Temple's bound for LiHe₂H₃⁹⁺ as a piece of the body-centred cubic lattice

Nuclei 1–6, of charges 1, 2, 1, 3, 2, 1, are fixed at (0,0,1), (0,2,1), (1,1,0), (1,1,2), (2,0,1) and (2,2,3), in units of 1.5/√3. An electron in ℝ³, at distances r₁, …, r₆ from them, has H = −½Δ − 1/r₁ − 2/r₂ − 1/r₃ − 3/r₄ − 2/r₅ − 1/r₆ in atomic units. We enclose its ground energy E from a trial function's mean ⟨H⟩ and variance σ².

Bounds are rounded outwards (lower ones down, upper ones up), and gaps come from the printed numbers. Each basis's ⟨H⟩ and Eckart's numerator are rounded up, and ρ and Eckart's denominator down.

The point group Cs makes the sites within {2,5} equivalent. The distances, which the sums use unrounded, are
site | to 1 | to 2 | to 3 | to 4 | to 5 | to 6 | others' charge/distance, summed | ⟨H⟩ in its 1s orbital
1 | 0 | 1.73 | 1.5 | 1.5 | 1.73 | 3 | 5.31 | −5.28
2 | 1.73 | 0 | 1.5 | 1.5 | 2.45 | 2.45 | 4.47 | −6.44
3 | 1.5 | 1.5 | 0 | 1.73 | 1.5 | 2.87 | 5.41 | −5.35
4 | 1.5 | 1.5 | 1.73 | 0 | 1.5 | 1.5 | 4.58 | −9.07
6 | 3 | 2.45 | 2.87 | 1.5 | 2.45 | 0 | 4.31 | −4.52

The ground state has no node, so the group leaves it unchanged, and all trial functions below are invariant too. If ρ is at most the next level of that symmetry, then ⟨(H−E)(H−ρ)⟩ ≥ 0, so E ≥ ⟨H⟩ − σ²/(ρ − ⟨H⟩) once ⟨H⟩ < ρ. Birman–Schwinger with N Sturmian shells on each of the 6 sites and a bounded tail certifies these floors under the first three such levels:
N | lowest | second | third | time
2 | −14.3 | −11.0 | −8.21 | 20 ms
4 | −10.1 | −7.28 | −5.89 | 30 ms
6 | −9.43 | −6.80 | −5.57 | 0.1 s
8 | −9.27 | −6.71 | −5.53 | 0.9 s
10 | −9.211 | −6.675 | −5.513 | 3.2 s
So take ρ = −6.68.

As a first trial function u, add up
4e^(−r₄²) + 10e^(−8r₄²).
With T = −½Δ and V = T − H, normalized u has ⟨T⟩ = 3.45, ⟨V⟩ = 12.26, ‖Tu‖² = 42.4, 2⟨Tu,Vu⟩ = 145.9 and ⟨V²⟩ = 203.1. So ⟨H⟩ is in [−8.82, −8.81] and σ² = ‖Hu‖² − ⟨H⟩² ≈ 42.4 − 145.9 + 203.1 − 77.7, from unrounded integrals, is at most 22.0, which gives E ≥ −8.82 − 22.0/2.13 ≥ −19.2.

Now give each site Gaussians with exponents 0.2×2.5ʲ, j = 0–31 for s, 1–10 for p, 1–6 for d and 2–4 for f, and keep their combinations of that symmetry; the interval integrals take 11 s. Temple uses the Ritz vector, and Lehmann's bound is Temple's maximized over the basis, which grows in j or in angular momentum, whichever gives the smaller σ². The split is the percentage of σ² within 0.04 of a site, from 0.04 to 0.4, and beyond 0.4 (uncertified).
basis | size | ⟨H⟩ | σ² ≤ | split | Temple | Lehmann | its gap/(−E)
s, j≤3 | 20 | −8.670 | 19.8 | 37/53/10 | −18.62 | −14.38 | 62%
s, j≤6 | 35 | −9.088 | 15.1 | 85/13/2 | −15.36 | −12.40 | 36%
s, j≤10 | 55 | −9.100 | 3.23 | 92/2/6 | −10.44 | −10.19 | 12%
s, j≤15 | 80 | −9.100 | 0.572 | 57/8/35 | −9.34 | −9.31 | 2.3%
s, j≤20 | 105 | −9.1009 | 0.289 | 14/16/70 | −9.221 | −9.181 | 0.88%
sp, j≤20 | 215 | −9.1391 | 0.0500 | 62/3/35 | −9.160 | −9.159 | 0.22%
sp, j≤25 | 240 | −9.13910 | 0.0222 | 15/7/78 | −9.1482 | −9.1467 | 0.083%
spd, j≤25 | 342 | −9.14055 | 0.00579 | 56/7/37 | −9.1430 | −9.1427 | 0.024%
spd, j≤31 | 372 | −9.140558 | 0.00286 | 11/14/75 | −9.14173 | −9.14148 | 0.010%
spdf, j≤31 | 441 | −9.140648 | 0.000601 | 38/14/48 | −9.14090 | −9.14086 | 0.0023%
In the last row Temple's bound is 0.000601/2.46 ≈ 0.00024 under ⟨H⟩, and beats the Sturmian floor −9.211.

Raising the top exponent from 1907 to 186265 divides σ² by 5.6 and lifts Temple's bound by 1.1, while the unrounded ⟨H⟩ moves by 6×10⁻⁵. A missing cusp costs variance in proportion to (charge × ψ)² at the site. The best ψ has |ψ| = 0.070 at {1}, |ψ| = 0.16 at {2,5}, |ψ| = 0.051 at {3}, |ψ| = 2.9 at {4} and |ψ| = 0.036 at {6}, which, counting every site, predicts shares of <1%, <1%, <1%, 100% and <1%; within 0.04 of the sites, the row s, j≤10 has <1%, <1%, <1%, 100% and <1%. In the row s, j≤20, Lehmann's vector cuts Temple's error, measured from −9.140648, 2.0-fold although only 94% of it is the wanted state; 6% is the last row's second Ritz state, at −6.64.

Leaving out some of the 441 functions moves the two unrounded bounds as follows:
left out | ⟨H⟩ rises by | Lehmann falls by
j>10 | 5.8×10⁻⁵ | 0.53
exponents up to 0.5 | 0.00012 | 0.00034
p | 0.0065 | 0.013
d | 0.00088 | 0.0030
f | 9.0×10⁻⁵ | 0.00062
those on {1} | 0.00018 | 0.0012
those on {2,5} | 0.0049 | 0.0034
those on {3} | 0.00011 | 0.00043
those on {4} | 0.98 | 0.64
those on {6} | 6.3×10⁻⁵ | 0.00053

The second level's floor from N = 2, −11.0, is under E itself and can't serve as ρ. With ρ = −7.28 from N = 4, Temple's last gap would be 0.00032 in place of 0.00024. Lehmann's method with two levels under ρ = −5.52 gives E ≥ −9.14079. Its floor for the second level of this symmetry, with the second Ritz value, puts that level in [−6.63762, −6.63726], which is [2.50302, 2.50353] above E. By Eckart's inequality, at most (⟨H⟩ − E)/(ρ − E) ≤ 0.00015/2.46 ≤ 6.1×10⁻⁵ of the last Ritz vector's squared norm lies outside the true state. Altogether −9.14079 ≤ E ≤ −9.140648.